An electron in a layer with an electric field and a Robin wall: local-energy bounds

In effective atomic units, H = −½ d²/dz² − ½z acts in the 1D continuum region 0 < z < 3, with ∂ψ/∂z = 0.25ψ at z = 0 and ψ = 0 at z = 3. The electric force is 0.5, towards the right wall. Bound E, the lowest level, from both sides.

Bounds, including intermediate ones, are rounded outwards (lower ones down, upper ones up). Gaps and shortfalls come from the printed numbers.

Since −½z ≥ −1.5, and the lowest level without it is at least 0.209, E ≥ −1.291.

Put z = 3x and write ψ = f(x). On 0 < x < 1,
  Hf = [−f″ − 27x f]/18.
The boundary conditions are f′(0) = (3/4)f(0) and f(1) = 0. If f > 0 inside, E lies between the extremes of the local energy e = Hf/f (Barta). For e to stay finite, f needs f″(1) = 0.

For f = a₀ + a₁x + a₂x² + a₃x³ that means 3a₀ − 4a₁ = 0, a₀ + a₁ + a₂ + a₃ = 0 and a₂ + 3a₃ = 0, so f = 8 + 6x − 21x² + 7x³ = (1 − x)(8 + 14x − 7x²). Then e = (14 − 72x − 126x² + 63x³)/(48 + 84x − 42x²), which is least at x = 1 and greatest at x = 0, so −121/90 ≤ E ≤ 7/24.

Degree 5 allows:
  f = (1 − x)(4 + 7x + 19x² + 13x³ − 21x⁴) = 4 + 3x + 12x² − 6x³ − 34x⁴ + 21x⁵,
  f′ = 3 + 24x − 18x² − 136x³ + 105x⁴,
  f″ = 24 − 36x − 408x² + 420x³,
  18·Hf = −24 − 72x + 327x² − 744x³ + 162x⁴ + 918x⁵ − 567x⁶,
  e = (−8 − 32x + 77x² − 171x³ − 117x⁴ + 189x⁵)/(24 + 42x + 114x² + 78x³ − 126x⁴).
Expand both polynomials in x^j(1 − x)^(5 − j):
j | numerator | denominator | ratio
0 | −8 | 24 | −0.333
1 | −72 | 162 | −0.444
2 | −131 | 522 | −0.251
3 | −212 | 912 | −0.232
4 | −396 | 660 | −0.600
5 | −62 | 132 | −0.470
The denominators are positive, so f has no other zero and e is a weighted mean of the ratios. Rows 4 and 3 prove −0.600 ≤ E ≤ −0.232. Subdivision sharpens that to −0.501 ≤ E ≤ −0.328, with e least near x = 0.89.

Degree 9 does better:
  f = (1 − x)(8 + 14x + 42x² + 13x³ + 11x⁴ − 16x⁵ − 40x⁶ + 13x⁷ + 6x⁸) = 8 + 6x + 28x² − 29x³ − 2x⁴ − 27x⁵ − 24x⁶ + 53x⁷ − 7x⁸ − 6x⁹,
  f′ = 6 + 56x − 87x² − 8x³ − 135x⁴ − 144x⁵ + 371x⁶ − 56x⁷ − 54x⁸,
  f″ = 56 − 174x − 24x² − 540x³ − 720x⁴ + 2226x⁵ − 392x⁶ − 432x⁷,
  18·Hf = −56 − 42x − 138x² − 216x³ + 1503x⁴ − 2172x⁵ + 1121x⁶ + 1080x⁷ − 1431x⁸ + 189x⁹ + 162x¹⁰,
  e = (−56 − 98x − 236x² − 452x³ + 1051x⁴ − 1121x⁵ + 1080x⁷ − 351x⁸ − 162x⁹)/(144 + 252x + 756x² + 234x³ + 198x⁴ − 288x⁵ − 720x⁶ + 234x⁷ + 108x⁸).
Expand both polynomials in x^j(1 − x)^(9 − j):
j | numerator | denominator | ratio
0 | −56 | 144 | −0.3889
1 | −602 | 1548 | −0.3889
2 | −3036 | 7956 | −0.3816
3 | −9552 | 24678 | −0.3871
4 | −19161 | 49734 | −0.3853
5 | −24822 | 66456 | −0.3735
6 | −21466 | 57456 | −0.3736
7 | −11632 | 29952 | −0.3884
8 | −3072 | 8262 | −0.3718
9 | −345 | 918 | −0.3758
Rows 0 and 8 prove −0.3889 ≤ E ≤ −0.3718. Subdivision sharpens that to −0.3889 ≤ E ≤ −0.3752, with e least at x = 0.

The next level is Δ ≈ 1.05 higher. Polynomials fitted to flatten e about a numerical solution's energy, checked exactly, give:
degree | lower | upper | gap/Δ | seconds
5 | −0.426 | −0.338 | 0.084 | 0.008
7 | −0.392 | −0.371 | 0.020 | 0.01
9 | −0.38156 | −0.38059 | 9.2e-4 | 0.02
11 | −0.3810732 | −0.3810678 | 5.1e-6 | 0.02
14 | −0.381070511 | −0.381070494 | 1.6e-8 | 0.03

At E ≈ −0.3811 the eigenfunction's series begins 1 + 0.75x + 3.43x² − 3.64x³ + 0.273x⁴ − 5.88x⁵, and f/8 begins 1 + 0.75x + 3.5x² − 3.63x³ − 0.25x⁴ − 3.38x⁵. The printed f of degree 9 has ⟨z⟩ ≈ 1.392, against 1.388 for the eigenfunction (both uncertified). Its bounds are 0.013 Δ apart, while its mean energy is only 8.7e-6 Δ above E (from unrounded values). The comparison bound falls short of the best upper bound by 0.87 Δ (potential's minimum).

The lowest level of H + gz is concave in g, with slope ⟨z⟩. Local-energy bounds put it above −0.367234 at g = 0.01, above −0.394990 at g = −0.01 and below −0.381070 at g = 0. The two chords give 1.3836 ≤ ⟨z⟩ ≤ 1.3920.